Symmetry sectors of the spin-1/2 XXZ model on a graph of five sites and seven bonds

The bonds ⟨ij⟩ are 1–2, 1–3, 2–3, 2–4, 2–5, 3–4, 3–5. H = Σ J [SᵢˣSⱼˣ + SᵢʸSⱼʸ + Δ SᵢᶻSⱼᶻ], in the sector whose total Sᶻ is N below its maximum. Enclose the lowest eigenvalue E₀, and find its symmetry, for
  (a) N = 2; J = 4; Δ = 3
  (b) N = 2; J = 4; Δ = −1/2
  (c) N = 2; J = 4; Δ = 1
  (d) N = 2; J = 4; Δ = 4

Bounds are rounded outwards (lower ones down, upper ones up), and the distance from E₀ to the levels of any other sector is rounded down.

(a) Split the 10 states by their signs under the site swap (1 4)(2 3) and the site swap (1 4). In a sector, the amplitudes of a few configurations fix the rest, and each row below gives Hψ at one of them.

Sector (+ +), on ↓↓↑↑↑, ↓↑↑↓↑, ↓↑↑↑↓, ↑↓↓↑↑, ↑↓↑↑↓: [[−1, 2, 2, 2, 0], [8, −3, 0, 0, 0], [4, 0, −3, 0, 4], [8, 0, 0, −15, 4], [0, 0, 4, 2, −1]]. Its characteristic polynomial is x⁵ + 23x⁴ + 78x³ − 574x² − 2063x + 2535 = (x − 1)(x + 5)(x³ + 19x² + 7x − 507). At x = −16.79 − u, x³ + 19x² + 7x − 507 is −(u³ + 31.37u² + 214.6923u + 1.52…), which has no zero for u ≥ 0, and at x = −16.78 it has the other sign, about 0.62. The factor x + 5 vanishes at −5 and x − 1 vanishes at 1. So the lowest root lies between −16.79 and −16.78.

Sector (+ −), on ↓↓↑↑↑: one level, −5.

Sector (− +), on ↓↓↑↑↑, ↑↓↑↑↓: [[−5, 0], [0, −5]]. Each diagonal entry, less the sizes of the rest of its row, gives the start of a Gershgorin disc: −5, −5. So no level is below −5.

Sector (− −), on ↓↓↑↑↑, ↓↑↑↑↓: [[−1, 2], [4, −3]]. Gershgorin's discs start at −3, −7. So no level is below −7.

So −16.79 ≤ E₀ ≤ −16.78, in sector (+ +). Every level of the other sectors is at least 9.78 higher.

(b) Split the 10 states by their signs under the site swap (1 4)(2 3) and the site swap (1 4).

Sector (+ +), on ↓↓↑↑↑, ↓↑↑↓↑, ↓↑↑↑↓, ↑↓↓↑↑, ↑↓↑↑↓: [[5/2, 2, 2, 2, 0], [8, 1/2, 0, 0, 0], [4, 0, 1/2, 0, 4], [8, 0, 0, 5/2, 4], [0, 0, 4, 2, 5/2]]. Its polynomial is x⁵ − (17/2)x⁴ − (75/2)x³ + (1071/4)x² + (837/16)x − 19197/32 = (x − 9/2)(x + 3/2)(x³ − (11/2)x² − (189/4)x + 711/8). At x = −5.65 − u, x³ − (11/2)x² − (189/4)x + 711/8 is −(u³ + 22.45u² + 110.6675u + 0.0983…), and at x = −5.64 it is about 1.01. The factor x + 3/2 vanishes at −3/2 = −1.5 and x − 9/2 vanishes at 9/2 = 4.5. So the lowest root lies between −5.65 and −5.64.

Sector (+ −), on ↓↓↑↑↑: one level, −3/2.

Sector (− +), on ↓↓↑↑↑, ↑↓↑↑↓: [[−3/2, 0], [0, −3/2]]. Gershgorin's discs start at −3/2, −3/2. So no level is below −3/2.

Sector (− −), on ↓↓↑↑↑, ↓↑↑↑↓: [[5/2, 2], [4, 1/2]]. Gershgorin's discs start at 1/2, −7/2. So no level is below −7/2.

So −5.65 ≤ E₀ ≤ −5.64, in sector (+ +). Every level of the other sectors is at least 2.14 higher.

(c) Split the 10 states by their signs under the site swap (1 4)(2 3) and the site swap (1 4).

Sector (+ +), on ↓↓↑↑↑, ↓↑↑↓↑, ↓↑↑↑↓, ↑↓↓↑↑, ↑↓↑↑↓: [[1, 2, 2, 2, 0], [8, −1, 0, 0, 0], [4, 0, −1, 0, 4], [8, 0, 0, −5, 4], [0, 0, 4, 2, 1]]. Its polynomial is x⁵ + 5x⁴ − 66x³ − 234x² + 513x + 1701 = (x − 7)(x − 3)(x + 3)²(x + 9). The lowest root is −9.

Sector (+ −), on ↓↓↑↑↑: one level, −3.

Sector (− +), on ↓↓↑↑↑, ↑↓↑↑↓: [[−3, 0], [0, −3]]. Gershgorin's discs start at −3, −3. So no level is below −3.

Sector (− −), on ↓↓↑↑↑, ↓↑↑↑↓: [[1, 2], [4, −1]]. Gershgorin's discs start at −1, −5. So no level is below −5.

So E₀ = −9, in sector (+ +). Every level of the other sectors is at least 4.00 higher.

(d) Split the 10 states by their signs under the site swap (1 4)(2 3) and the site swap (1 4).

Sector (+ +), on ↓↓↑↑↑, ↓↑↑↓↑, ↓↑↑↑↓, ↑↓↓↑↑, ↑↓↑↑↓: [[−2, 2, 2, 2, 0], [8, −4, 0, 0, 0], [4, 0, −4, 0, 4], [8, 0, 0, −20, 4], [0, 0, 4, 2, −2]]. Its polynomial is x⁵ + 32x⁴ + 228x³ − 144x² − 3456x = x(x + 6)(x + 8)(x² + 18x − 72). The lowest root is −9 − 3√17 ≈ −21.3693.

Sector (+ −), on ↓↓↑↑↑: one level, −6.

Sector (− +), on ↓↓↑↑↑, ↑↓↑↑↓: [[−6, 0], [0, −6]]. Gershgorin's discs start at −6, −6. So no level is below −6.

Sector (− −), on ↓↓↑↑↑, ↓↑↑↑↓: [[−2, 2], [4, −4]]. Gershgorin's discs start at −4, −8. So no level is below −8.

So E₀ = −9 − 3√17 ≈ −21.3693, in sector (+ +). Every level of the other sectors is at least 13.36 higher.